Which solvable potential comes closest to the hyperbolic screened Coulomb potential?

In the continuum in three dimensions, H = −½∇² + V(r) in atomic units, with V(r) = −0.02/sinh(0.02r). With n radial nodes, bound the levels (n = 1, ℓ = 2), (n = 2, ℓ = 1), (n = 0, ℓ = 4) and (n = 2, ℓ = 3) by pointwise comparison with solvable potentials. Errors, in brackets, are relative to the binding energy.

Bounds are rounded outwards (lower ones down, upper ones up); bounds on U − W may have an extra margin. Errors and the gap come from the printed numbers.

Let U be V plus the centrifugal term. If U − W ≥ c everywhere, min–max puts each level above c plus W's level, and U − W ≤ c puts it below. Each c is proved in interval arithmetic, for rounded parameters. Only some of the forms tried are listed. On each side the last is the best, leaving aside any that barely improves on a simpler one. Errors are measured from the middle of the node count's interval.

For n = 1, ℓ = 2, U = −0.02/sinh(0.02r) + 3/r², and a validated node count gives −0.0299022 < E < −0.0299021.
- The Coulomb form, W = ½[s(s − 1)/r² − b/r], has the level ½[−b²/(2n + 2s)²]. With s = 3 and b = 2: W = 3/r² − 1/r and U − W ≥ −0.00001, tightest at r = 0 and ∞. Adding ½[−(2/8)²] ≈ −0.03125 gives E ≥ −0.0313 (4.7%).
- Kratzer, with s = 2.95 and b = 1.96: W = 2.87625/r² − 0.98/r and U − W ≥ −0.000104, tightest at r ≈ 9.5 and ∞. Adding ½[−(1.96/7.9)²] ≈ −0.030777 gives E ≥ −0.03089 (3.3%).
- The Eckart form, W = ½[s(s − 1)α²/sinh²(αr) − bα coth(αr)], has the level ½[−b²/(2n + 2s)² − α²(n + s)²] if b > 2α(n + s)². With α = 0.002, s = 3 and b = 2.03: W = 0.000012/sinh²(0.002r) − 0.00203 coth(0.002r) and U − W ≥ 0.002013, tightest at r ≈ 15 and ∞. Adding ½[−(2.03/8)² − 0.008²] ≈ −0.032227 gives E ≥ −0.03022 (1.1%).
- Coulomb, with s = 3 and b = 2: W = 3/r² − 1/r and U − W ≤ 0.00471, tightest at r ≈ 130. Adding ½[−(2/8)²] ≈ −0.03125 gives E ≤ −0.0265 (11%).
- Kratzer, with s = 3.15 and b = 2.17: W = 3.38625/r² − 1.085/r and U − W ≤ 0.00536, tightest at r ≈ 9.8 and 120. Adding ½[−(2.17/8.3)²] ≈ −0.03418 gives E ≤ −0.0288 (3.7%).
- The trigonometric Rosen–Morse form, W = ½[s(s − 1)α²/sin²(αr) − bα cot(αr)], has the level ½[−b²/(2n + 2s)² + α²(n + s)²] inside a wall at π/α. With α = 0.014, s = 3 and b = 2: W = 0.000588/sin²(0.014r) − 0.014 cot(0.014r) and U − W ≤ −0.0001873, tightest at r ≈ 10. Adding ½[0.056² − (2/8)²] ≈ −0.0296820 gives E ≤ −0.029869 (0.11%).
The gap is 1.2%. This is how far the two best curves lie from U:
r | 4.6 | 9.9 | 21 | 28 | 36
probability inside r | 2% | 15% | 48% | 85% | 98%
Eckart, below | 0.001564 | 0.000177 | 0.000105 | 0.000365 | 0.000719
trigonometric Rosen–Morse, above | 0.000003 | 9×10⁻⁸ | 0.000020 | 0.000063 | 0.000150

For n = 2, ℓ = 1, U = −0.02/sinh(0.02r) + 1/r², and a validated node count gives −0.0297801 < E < −0.0297800.
- Coulomb, with s = 2 and b = 2: W = 1/r² − 1/r and U − W ≥ −0.00001, tightest at r = 0 and ∞. Adding ½[−(2/8)²] ≈ −0.03125 gives E ≥ −0.0313 (5.1%).
- Kratzer, with s = 1.99 and b = 1.99: W = 0.98505/r² − 0.995/r and U − W ≥ −0.00008, tightest at r ≈ 4.6 and ∞. Adding ½[−(1.99/7.98)²] ≈ −0.03109 gives E ≥ −0.0312 (4.8%).
- Eckart, with α = 0.002, s = 2 and b = 2.03: W = 0.000004/sinh²(0.002r) − 0.00203 coth(0.002r) and U − W ≥ 0.002011, tightest at r ≈ 15 and ∞. Adding ½[−(2.03/8)² − 0.008²] ≈ −0.032227 gives E ≥ −0.03022 (1.5%).
- Coulomb, with s = 2 and b = 2: W = 1/r² − 1/r and U − W ≤ 0.00471, tightest at r ≈ 130. Adding ½[−(2/8)²] ≈ −0.03125 gives E ≤ −0.0265 (11%).
- Kratzer, with s = 2.09 and b = 2.1: W = 1.13905/r² − 1.05/r and U − W ≤ 0.00509, tightest at r ≈ 5.8 and 130. Adding ½[−(2.1/8.18)²] ≈ −0.03295 gives E ≤ −0.0278 (6.6%).
- Trigonometric Rosen–Morse, with α = 0.013, s = 2 and b = 2: W = 0.000169/sin²(0.013r) − 0.013 cot(0.013r) and U − W ≤ 0.0001539, tightest at r ≈ 31. Adding ½[0.052² − (2/8)²] ≈ −0.0298980 gives E ≤ −0.029744 (0.12%).

For n = 0, ℓ = 4, U = −0.02/sinh(0.02r) + 10/r², and a validated node count gives −0.0182779 < E < −0.0182778.
- Eckart, with α = 0.0031, s = 5 and b = 2.07: W = 0.0000961/sinh²(0.0031r) − 0.0032085 coth(0.0031r) and U − W ≥ 0.003126, tightest at r ≈ 23. Adding ½[−(2.07/10)² − 0.0155²] ≈ −0.021545 gives E ≥ −0.01842 (0.78%).
- Kratzer, with s = 5.32 and b = 2.34: W = 11.4912/r² − 1.17/r and U − W ≤ 0.006086, tightest at r ≈ 21. Adding ½[−(2.34/10.64)²] ≈ −0.024183 gives E ≤ −0.01809 (1.0%).
- Trigonometric Rosen–Morse, with α = 0.012, s = 5.01 and b = 2.02: W = 0.0014464872/sin²(0.012r) − 0.01212 cot(0.012r) and U − W ≤ 0.0002487, tightest at r ≈ 12. Adding ½[0.06012² − (2.02/10.02)²] ≈ −0.0185134 gives E ≤ −0.018264 (0.076%).

For n = 2, ℓ = 3, U = −0.02/sinh(0.02r) + 6/r², and a validated node count gives −0.0111669 < E < −0.0111668.
- Eckart, with α = 0.0042, s = 4 and b = 2.14: W = 0.00010584/sinh²(0.0042r) − 0.004494 coth(0.0042r) and U − W ≥ 0.004456, tightest at r ≈ 33 and ∞. Adding ½[−(2.14/12)² − 0.0252²] ≈ −0.016219 gives E ≥ −0.01177 (5.4%).
- Coulomb, with s = 4 and b = 2: W = 6/r² − 1/r and U − W ≤ 0.00471, tightest at r ≈ 130. Adding ½[−(2/12)²] ≈ −0.01389 gives E ≤ −0.0091 (19%).
- Kratzer, with s = 4.3 and b = 2.29: W = 7.095/r² − 1.145/r and U − W ≤ 0.005861, tightest at r ≈ 17 and 110. Adding ½[−(2.29/12.6)²] ≈ −0.016516 gives E ≤ −0.01065 (4.6%).
- Trigonometric Rosen–Morse, with α = 0.011, s = 4.02 and b = 2.03: W = 0.0007344942/sin²(0.011r) − 0.011165 cot(0.011r) and U − W ≤ 0.0009077, tightest at r ≈ 46. Adding ½[0.06622² − (2.03/12.04)²] ≈ −0.0120212 gives E ≤ −0.011113 (0.48%).

By these comparisons, the step from (n = 1, ℓ = 2) up to (n = 2, ℓ = 1) is between −0.00036 and 0.00048, which leaves their order open.